Spectral gap of a quantum graph with twelve vertices and twelve wires

The wires are AB, AI, CD, CE, DG, EF, EJ, FK, GH, GL of length 1; AC, DF of length 2. The Hamiltonian is −d²/dx², with ψ continuous and outgoing slopes that add up to zero at each vertex, so λ₁ = 0. Bound the gap λ₂. Then enclose the next levels.

Bounds are rounded outwards (lower ones down, upper ones up). Percentages and ratios come from the printed bounds.

Cutting AB, AC, AI, DG, EJ, FK, GH or GL disconnects the graph, so rearrangement compares it only with an interval of the same length 14 (Nicaise): λ₂ ≥ π²/196 ≥ 0.0503.

From above, take ψ linear on each wire, with A = 10, B = 11, C = 0, D = −3, E = −2, F = −3, G = −6, H = −6, I = 11, J = −2, K = −3, L = −6.

wire | ℓ | ∫ψ′² | ∫ψ | ∫ψ²
AB | 1 | 1 | 21/2 | 331/3
AC | 2 | 50 | 10 | 200/3
AI | 1 | 1 | 21/2 | 331/3
CD | 1 | 9 | −3/2 | 3
CE | 1 | 4 | −1 | 4/3
DF | 2 | 0 | −6 | 18
DG | 1 | 9 | −9/2 | 21
EF | 1 | 1 | −5/2 | 19/3
EJ | 1 | 0 | −2 | 4
FK | 1 | 0 | −3 | 9
GH | 1 | 0 | −6 | 36
GL | 1 | 0 | −6 | 36
all | 14 | 75 | −3/2 | 422

With its mean removed, λ₂ ≤ 75/(422 − (−3/2)²/14) = 4200/23623 ≤ 0.1778.

On all such functions, ∫ψ′² − 0.15∫ψ² has the diagonal (2.3, 0.95, 2.3, 2.3, 2.85, 2.3, 2.85, 0.95, 0.95, 0.95, 0.95, 0.95) and the off-diagonals −1.025 for ℓ = 1 and −0.55 for ℓ = 2. Of its pivots 2.30, 0.493, 2.05, 1.79, 2.19, 1.49, 2.07, 0.443, −0.216, 0.615, 0.394, 0.187, one is negative, so these functions' gap exceeds 0.15. The rest of a general ψ vanishes at the vertices, adds its energy without a cross term, and costs at least π²/4. By Cauchy–Schwarz, 1/λ₂ ≤ 1/0.15 + 4/π², so λ₂ ≥ 0.1414. Dividing the wires into equal elements, the same two arguments give:

length | nodes | lower | upper | width/upper | time
1 | 14 | 0.1704 | 0.1735 | 1.8% | 2 ms
1/2 | 28 | 0.17083 | 0.17159 | 0.44% | 3 ms
1/4 | 56 | 0.17093 | 0.17113 | 0.12% | 4 ms
1/8 | 112 | 0.170962 | 0.171009 | 0.027% | 8 ms

On a wire of length ℓ, a solution of energy k² is fixed by its end values, which allows an exact count. The number of levels below k² is Σ⌊kℓ/π⌋ plus the number of negative Gaussian pivots of the vertex matrix with diagonal Σ cot kℓ and off-diagonals −1/sin kℓ.

Here every kℓ is below π, so only the pivots count.

k | pivots, A to L | count
0.41348 | 5.48, 1.15, 4.81, 4.19, 5.15, 3.40, 4.79, 0.987, −0.907, 1.21, 0.580, 0.00014 | 1
0.41349 | 5.48, 1.15, 4.81, 4.19, 5.15, 3.40, 4.79, 0.987, −0.907, 1.21, 0.580, −9.8×10⁻⁵ | 2

The count alone gives 0.1709657 ≤ λ₂ ≤ 0.1709740, and its lower bound is 3.4 times the first one.

The same count encloses the next levels, here beside Friedlander's lower bound (nπ/28)² and the levels ((n − 1)π/14)² of an interval, which are no bound in general.

n | Friedlander | interval | lower | upper
3 | 0.113 | 0.201 | 0.3132 | 0.3133
4 | 0.201 | 0.453 | 0.9486 | 0.9487
5 | 0.314 | 0.806 | 1.234 | 1.235
6 | 0.453 | 1.26 | 1.893 | 1.895
7 | 0.616 | 1.81 | 2.467 | 2.468
8 | 0.805 | 2.47 | 2.467 | 2.468
9 | 1.01 | 3.22 | 3.161 | 3.162
10 | 1.25 | 4.08 | 3.746 | 3.748
11 | 1.52 | 5.04 | 5.205 | 5.206
12 | 1.81 | 6.09 | 6.831 | 6.833